Extending a lower bound as orbitals are added: 3 electrons in 4 orbitals of BeN at 1.40 Å

BeN, with its nuclei 1.40 Å apart along z. We keep 3 electrons in 4 localized ROHF/cc-pVDZ orbitals of the doublet, and freeze the other 8. Filled in the mean field: 1 = σ(Be–N). Half filled: 2 = πy(Be–N). Empty: 3 = σ*(Be–N), 4 = πx*(Be–N).

Let a_p and b_p remove an up and a down electron from orbital p, and E_pq = a_p†a_q + b_p†b_q. Then H = Σ h_pq E_pq + ½ Σ (pq|rs) (E_pq E_rs − δ_qr E_ps) is defined by these rounded integrals, with h_pq = h_qp and (pq|rs) = (qp|rs) = (rs|pq). Any others are set to zero. That can drop small repulsion integrals, apart from their mean field, which we add to h. With that and the rounding, this H is only a model of the active space. Energies are in millihartree.
h11 = −2092, h22 = −1451, h33 = −824, h44 = −1000, h13 = 247
(11|11) = 728, (11|22) = 567, (11|33) = 511, (11|44) = 437, (22|22) = 556, (22|33) = 431, (22|44) = 389, (33|33) = 406, (33|44) = 366, (44|44) = 386
(12|12) = 89, (13|13) = 103, (14|14) = 27, (23|23) = 29, (24|24) = 11, (34|34) = 37
(11|13) = −144, (22|13) = −108, (33|13) = −77, (44|13) = −47
(12|23) = −10, (14|34) = −5

We have numbered the empty orbitals roughly in order of falling occupation, from a preliminary diagonalization of the whole active space. We begin with orbitals 1 to 3, dropping every term of H that has another, and then bring back orbital 4. H, E₀, the operators and the sums over orbitals always refer to the orbitals kept so far.

E₀ is the lowest energy of this finite-basis H for 3 electrons with total spin 1/2. ⟨H⟩ is linear in the moments γ_pq = ⟨E_pq⟩ and Γ(pq|rs) = ⟨E_pq E_rs⟩ − δ_qr γ_ps, the spin-free one- and two-electron reduced density matrices (RDMs). As H is real, we can take the state to be real, with γ_pq = γ_qp and Γ(pq|rs) = Γ(rs|pq) = Γ(qp|sr). Minimizing ⟨H⟩ over all values of the moments that meet a chosen set of necessary conditions is a semidefinite program, and gives a lower bound (the variational 2-RDM method, or bootstrap).

Our operators are the excitations E_pq, the triplet excitations M_pq = √6 b_p†a_q, the singlet pairs S_pq = b_q a_p + b_p a_q, the triplet pairs T_pq = √6 a_q a_p, the hole pairs S† and T†, and c_p = √2 a_p and c†. The square roots only clear fractions. Averaging a state over all directions of its spin leaves γ and Γ unchanged, so we always do so, for trial states too. Then γ and Γ determine the averages of our operators' products. Normal ordering gives
⟨E_pq†E_rs⟩ = δ_pr γ_qs + Γ(qp|rs)
⟨M_pq†M_rs⟩ = 3δ_pr γ_qs − Γ(qp|rs) − 2Γ(qs|rp)
⟨S_pq†S_rs⟩ = Γ(pr|qs) + Γ(ps|qr)
⟨T_pq†T_rs⟩ = Γ(pr|qs) − Γ(ps|qr)
For holes, add 2δ_pq w_rs + 2δ_rs w_pq − δ_ps w_rq − δ_rq w_ps to each Γ(pq|rs), where w = δ − γ.

The N-representability conditions that we impose are:
- Sum rules, two for the number of electrons and one for the total spin: Σ γ_pp = 3, Σ_r Γ(pq|rr) = 2γ_pq and Σ Γ(pq|qp) = 0.
- Box bounds: 0 ≤ γ_pp ≤ 2, 0 ≤ Γ(pp|qq) ≤ 4, and any other γ is within ±1 and Γ within ±2.
- ⟨A†A⟩ ≥ 0 for each single operator A above.
- The square O†O has ⟨O†O⟩ ≥ 0 for every real combination O of the operators in a chosen basis, so that their moment matrix ⟨A†B⟩ is positive semidefinite. It has a block for each type of operator, and the constant 1 counts as type E. Complete blocks give the P (S, T), Q (S†, T†) and G (E, M) conditions.

This H is small enough to diagonalize, so we do that first. To make a trial state, we take the main kets of the exact lowest state, and optimize and round their amplitudes. This trial state, which we don't normalize, gives an upper bound. In its kets, pq creates the singlet pair a_p†b_q† + a_q†b_p†, pp creates a_p†b_p†, and a lone p creates a_p†.
ψ = 100|11 2⟩ − 5|33 2⟩ − |23 1⟩
Its energy is U ≈ −3867.475, and its correlation energy, counted from its first ket, is 5.5. The orbitals hold 1.99, 1.00 and 0.01 electrons. By the gap we mean U minus the lower bound, and by a gain or loss a rise or fall of the lower bound. We also solve with complete blocks beforehand, and use that bound and E₀ to judge our progress and decide when to stop.

We start with the operators that come nearest to annihilating ψ, those whose ⟨A†A⟩ in ψ is under 0.3 times its average over all states with this number and spin:
Block E: E12, E13, E23, E33
Block M: M11, M12, M13, M23, M33
Block S: all but S11 and S12
Block S†: all but S23† and S33†
Block T: T13, T23
Block T†: T12†, T13†
Block c: c3
Block c†: c1†
The bound is then −4118.0.

At each step we look for single operators or small groups that would rule out the current minimizer, and shortlist them, mainly by cheap estimates that use ψ. We try each candidate by solving again, and keep the one that raises the bound most per operator. Those that we show or work through are picked afterwards: the winner, and a sample that favours large gains and violations. Choices are made before rounding, and ties or very near ties are broken arbitrarily. Gains, losses and computed bounds follow from the rounded gaps, so a very small gain or loss shows as zero. Moments, matrix entries, weights and other diagnostics are each rounded from unrounded values, so they can disagree in the last digits, or show as zero when small. Numbers are computed in floating point unless they are called proved. Proved bounds are rounded outwards, and the windows between them come from the printed numbers, as do percentages. By the minimizer we mean the optimal moments, taken near their analytic centre if they aren't unique.

The dual solution is a certificate: it writes ⟨H⟩ as the bound plus nonnegative terms, such as weighted squares. A term's slack is its value in ψ, so the slacks add up to the gap and show where the bound, or ψ, falls short. In a tight certificate, an operator's square can therefore have a large weight only if the operator nearly annihilates ψ. A certificate's split into squares isn't unique, so squares that we quote in different places can come from different splits.

Step 1. The gap is 250.5. We try 18 candidates, and show 8.
(a) The minimizer has Γ(13|13) = −2 (−0.10 in ψ; coefficient 103 in ⟨H⟩, counting every term with this moment), γ11 = 2, γ33 = 0, Γ(11|33) = 0 and Γ(13|31) = 0. For O = M13 − 0.6 M31,
⟨O†O⟩ = [3γ33 − 2Γ(11|33) − Γ(13|31)] + 0.36[3γ11 − 2Γ(11|33) − Γ(13|31)] + 3.6Γ(13|13) = 0.00 + 2.16 − 7.20 = −5.04, against 1.8 in ψ.
Adding M31 would constrain Γ(13|13) and γ13, whose box-bound terms have slack 196 + 10 = 206. It gains 210.4.
(b) The minimizer has Γ(12|23) = 2 (0.01 in ψ; coefficient −20 in ⟨H⟩), γ13 = 1 (0.01 in ψ; coefficient 494 in ⟨H⟩), Γ(12|21) = −1 and Γ(23|32) = 0. For O = E23 − 0.8 E21,
⟨O†O⟩ = [γ33 + Γ(23|32)] + 0.64[γ11 + Γ(12|21)] − 1.6[γ13 + Γ(12|23)] = 0.00 + 0.64 − 4.80 = −4.16, against 0.61 in ψ.
Adding E21 would constrain Γ(12|23) and γ13, whose box-bound terms have slack 40 + 10 = 50. It gains 39.7.
(c) For O = E13 + 0.6 E31,
⟨O†O⟩ = [γ33 + Γ(13|31)] + 0.36[γ11 + Γ(13|31)] + 1.2Γ(13|13) = 0.00 + 0.72 − 2.40 = −1.68, against 0.60 in ψ.
Adding E31 would constrain Γ(13|13) and γ13, whose box-bound terms have slack 196 + 10 = 206. It gains 205.2.
Gains from other candidates: M22 → 49.7; M32 → 19.9; S12 → 39.7; S33† → 208.9; c3† → 9.9.
We keep M31, which moves an electron from σ(Be–N) to σ*(Be–N) and flips its spin. To see why M13 and M31 go together, note that M13|33 2⟩ = −M31|11 2⟩. These kets have amplitudes −5 and 100 in ψ, so they cancel in M13 − 0.05 M31. Its square averages to 0.00030 in ψ, against 0.015 for M13 alone. The new certificate has M31 in the square of M13 − 0.07 M11 − 0.05 M31 + …, with weight 315, and its cross terms with M31 supply all of the coefficient 103 of Γ(13|13) in ⟨H⟩.

Step 2. The gap is 40.1. We try 11 candidates, and show 9.
(a) The minimizer has Γ(12|23) = 2 (0.01 in ψ; coefficient −20 in ⟨H⟩). For A = S12† and B = S23†,
⟨A†A⟩ = 2 − γ11 − γ22 + Γ(11|22) + Γ(12|21) = 0
⟨A†B⟩ = −γ13 + Γ(12|23) + Γ(13|22) = 2, ⟨B†B⟩ = 2 − γ22 − γ33 + Γ(22|33) + Γ(23|32) = 1.00
So O = A − 0.8B has ⟨O†O⟩ = −2.6, against 0.62 in ψ.
Adding S23† would constrain Γ(12|23), whose box-bound term has slack 39.8. It gains 38.8.
(b) The minimizer has Γ(12|23) = 2 (0.01 in ψ; coefficient −20 in ⟨H⟩), Γ(11|22) = 1.99, Γ(12|21) = −1.00, Γ(13|22) = 0.01, Γ(22|33) = 0.01 and Γ(23|32) = 0.00. For O = T23 − 0.5 T12,
⟨O†O⟩ = [Γ(22|33) − Γ(23|32)] + 0.25[Γ(11|22) − Γ(12|21)] − [Γ(12|23) − Γ(13|22)] = 0.01 + 0.75 − 1.99 = −1.23, against 0.75 in ψ.
Adding T12 would constrain Γ(12|23), whose box-bound term has slack 39.8. It gains 35.6.
Gains from other candidates: E21 → 38.4; E32 → 38.8; M21 → 34.9; M22 → 39.8; M32 → 35.4; S12 → 38.4; T23† → 35.6.
We keep M22, which flips the spin in πy(Be–N).

With 2 operators added, the gap is 0.336. We stop here, and accept this gap against the 0.231 that complete blocks would leave. We try removing each operator in turn, and drop 14 that add little. We keep these, with a gap of 0.336:
Block M: M11, M13, M22, M31, M33
Block S: S13, S22, S33
Block S†: S11†, S13†, S22†

The sum-of-squares certificate for the conditions that we chose, rounded to rational numbers and verified in exact arithmetic, proves E₀ ≥ −3867.811.

With the trial state, we have proved −3867.811 ≤ E₀ ≤ −3867.474, a window of 0.337, or 6.1% of ψ's correlation energy. Our earlier diagonalization gave E₀ ≈ −3867.486, so the lower bound is off by 0.325 and the upper by 0.012.

Now bring back orbital 4, πx*(Be–N). That can lower E₀, so the last lower bound need not hold.

As before, we first diagonalize H, solve with complete blocks, and make a trial state:
ψ = 200|11 2⟩ − 10|33 2⟩ − 3|44 2⟩ − 2|23 1⟩
Its energy is U ≈ −3867.874, and its correlation energy, counted from its first ket, is 5.9. The orbitals hold 1.99, 1.00, 0.01 and 0.00 electrons.

With the basis that we have, the bound is −4282.

No operator in the basis acts on the new orbital yet. So for as long as box bounds account for over 30% of the gap, we try whole classes of operators that do, and keep the class that gains most per operator if it closes at least a fifth of the gap. The gap is 414.
add | gain
E14, E24, E34 | 20
E14, E24, E34, E41, E42, E43, E44 | 186
E41, E42, E43 | 19
M14, M24, M34 | 112
M14, M24, M34, M41, M42, M43, M44 | 412
M41, M42, M43 | 58
S14, S24, S34, S44 | 116
S14†, S24†, S34†, S44† | 93
T14, T24, T34 | 40
T14†, T24†, T34† | 36
We keep M14, M24, M34, M41, M42, M43 and M44.

Step 1. The gap is 2.107. We try 13 candidates.
Terms with most slack, taking at most one from each block: the square of M14 − 0.39 M34 − 0.04 M41 + … with weight 108 has 0.5; the square of T23 with weight 59 has 0.44.
As a check, we then solve for each operator not yet in block S, with these gains: S11 → 0.032; S12 → 0.000; S14 → 0.000; S23 → 0.000; S24 → 0.000; S34 → 0.000; S44 → 0.709.
And for each not yet in block S†: S12† → 0.000; S14† → 0.000; S23† → 0.000; S24† → 0.000; S33† → 0.476; S34† → 0.000; S44† → 0.448.
The best of these is also the best of our candidates. We keep S44, which takes a singlet pair from πx*(Be–N). Since S44 takes an electron from the nearly empty πx*(Be–N), it nearly annihilates ψ, and its square averages to only 0.0009 there. The new certificate has S44 in the square of S44 + 0.25 S13 + 0.09 S33 + 0.07 S22, with weight 38, and its cross terms with S44 supply all of the coefficient 11 of Γ(24|24) in ⟨H⟩.

If a square averages to −v at the minimizer, forcing it up to zero should raise the bound by about kv²/2, where k is its stiffness. A new operator often gains more than that, since it allows other squares too. One extra solve gives the stiffness of every square: 1/k = gᵀ(∇²Φ)⁻¹g, where g is the gradient of that average with respect to the independent moments, and Φ = −μ Σ log det is the interior-point solver's barrier, summed over the blocks and scalar inequalities, at the central path's point with μ = gap/200. These estimates can be a poor guide, so we leave them out at steps where box bounds account for much of the gap, and out of a step's table, or its set of worked examples, if that has an estimate far above the gap.

Step 2. The gap is 1.398. We try 11 candidates, and show 4.
Terms with most slack: the square of M14 − 0.38 M34 + 0.06 M43 − 0.04 M41 with weight 108 has 0.49; the square of S13† − 0.99 S11† − 0.99 S22† with weight 23 has 0.21.
(a) The minimizer has Γ(12|12) = −0.007 (0.000 in ψ; coefficient 89 in ⟨H⟩). For A = S11†, B = S22† and C = S33†,
⟨A†A⟩ = 4 − 4γ11 + 2Γ(11|11) = 0.014
⟨A†B⟩ = 2Γ(12|12) = −0.014, ⟨B†B⟩ = 4 − 4γ22 + 2Γ(22|22) = 0.014
⟨A†C⟩ = 2Γ(13|13) = −0.23, ⟨B†C⟩ = 2Γ(23|23) = 0.00, ⟨C†C⟩ = 4 − 4γ33 + 2Γ(33|33) = 3.99
So O = A + 0.6B + 0.06C has ⟨O†O⟩ = −0.011, against 0.0013 in ψ.
Adding S33† would give the enlarged matrix the lowest eigenvalue −0.0080, whose eigenvector's square has stiffness 36000, which suggests a gain of 1.2. It gains 0.424.
(b) The minimizer has Γ(14|14) = −0.083 (−0.03 in ψ; coefficient 27 in ⟨H⟩), Γ(11|11) = 1.99, Γ(13|13) = −0.114, Γ(33|33) = 0.007, Γ(34|34) = −0.0006 and Γ(44|44) = 0.000. For O = S44 + 0.7 S33 + 0.1 S11,
⟨O†O⟩ = 2Γ(44|44) + 0.98Γ(33|33) + 0.02Γ(11|11) + 2.8Γ(34|34) + 0.4Γ(14|14) + 0.28Γ(13|13) = 0.000 + 0.007 + 0.040 − 0.002 − 0.033 − 0.032 = −0.020, against 0.010 in ψ.
Adding S11 would give eigenvalue −0.014 and stiffness 5800, so we expect 0.57. It gains 0.675.
(c) The minimizer has γ22 = 0.9966, Γ(12|21) = −0.9966, Γ(12|23) = 0.028 and Γ(23|32) = 0.00. For O = E12 − 0.03 E32,
⟨O†O⟩ = [γ22 + Γ(12|21)] + 0.0009[γ22 + Γ(23|32)] − 0.06Γ(12|23) = 0.00000 + 0.00090 − 0.00168 = −0.00078, against 0.0031 in ψ.
Adding E12 and E32 would give eigenvalue −0.00077 and stiffness 120000, so we expect 0.036. They gain 0.040.
Gains from other candidates: S33† and S44† → 0.838.
We keep S11, which takes a singlet pair from σ(Be–N).

With 9 operators added, the gap is 0.723. We stop here, and accept this gap against the 0.340 that complete blocks would leave. We try removing each operator in turn, and drop M24 and M42, which add little. The gap is then 0.723.

The sum-of-squares certificate for the conditions that we chose, rounded to rational numbers and verified in exact arithmetic, proves E₀ ≥ −3868.597. These are some of its main squares:
weight | operator | slack
303 | M13 + 0.08 M44 − 0.05 M31 + … | 0.08
198 | S13 − 0.15 S44 + 0.12 S22 + … | 0.003
84 | S44 + 0.32 S33 + 0.08 S22 + 0.05 S11 | 0.07
69 | M14 − 0.57 M34 − 0.28 M43 − 0.03 M41 | 0.09
30 | S22† − 0.97 S13† + 0.73 S11† | 0.15
Note that M13|33 2⟩ = −M31|11 2⟩. These kets have amplitudes −10 and 200 in ψ, so they cancel in M13 − 0.05 M31. Its square averages to 0.00030 in ψ, against 0.015 for M13 alone.
Since S13 takes an electron from the nearly empty σ*(Be–N), it nearly annihilates ψ, and its square averages to only 0.0001 there.
Note that M14|44 2⟩ = −M41|11 2⟩. These kets have amplitudes −3 and 200 in ψ, so they cancel in M14 − 0.015 M41. Its square averages to less than 0.000001 in ψ, against 0.0013 for M14 alone.

With the trial state, we have proved −3868.597 ≤ E₀ ≤ −3867.873, a window of 0.724, or 12% of ψ's correlation energy. Our earlier diagonalization gave E₀ ≈ −3867.885, so the lower bound is off by 0.712 and the upper by 0.012.

Here is a summary, with the gaps that complete blocks would leave, alone and with the T1 and T2 conditions (⟨O†O + OO†⟩ ≥ 0 for every cubic O):
orbitals | operators kept | gap | with P, Q and G | with T1 and T2 too
3 | 11 | 0.336 | 0.231 | 0.011
4 | 18 | 0.723 | 0.340 | 0.011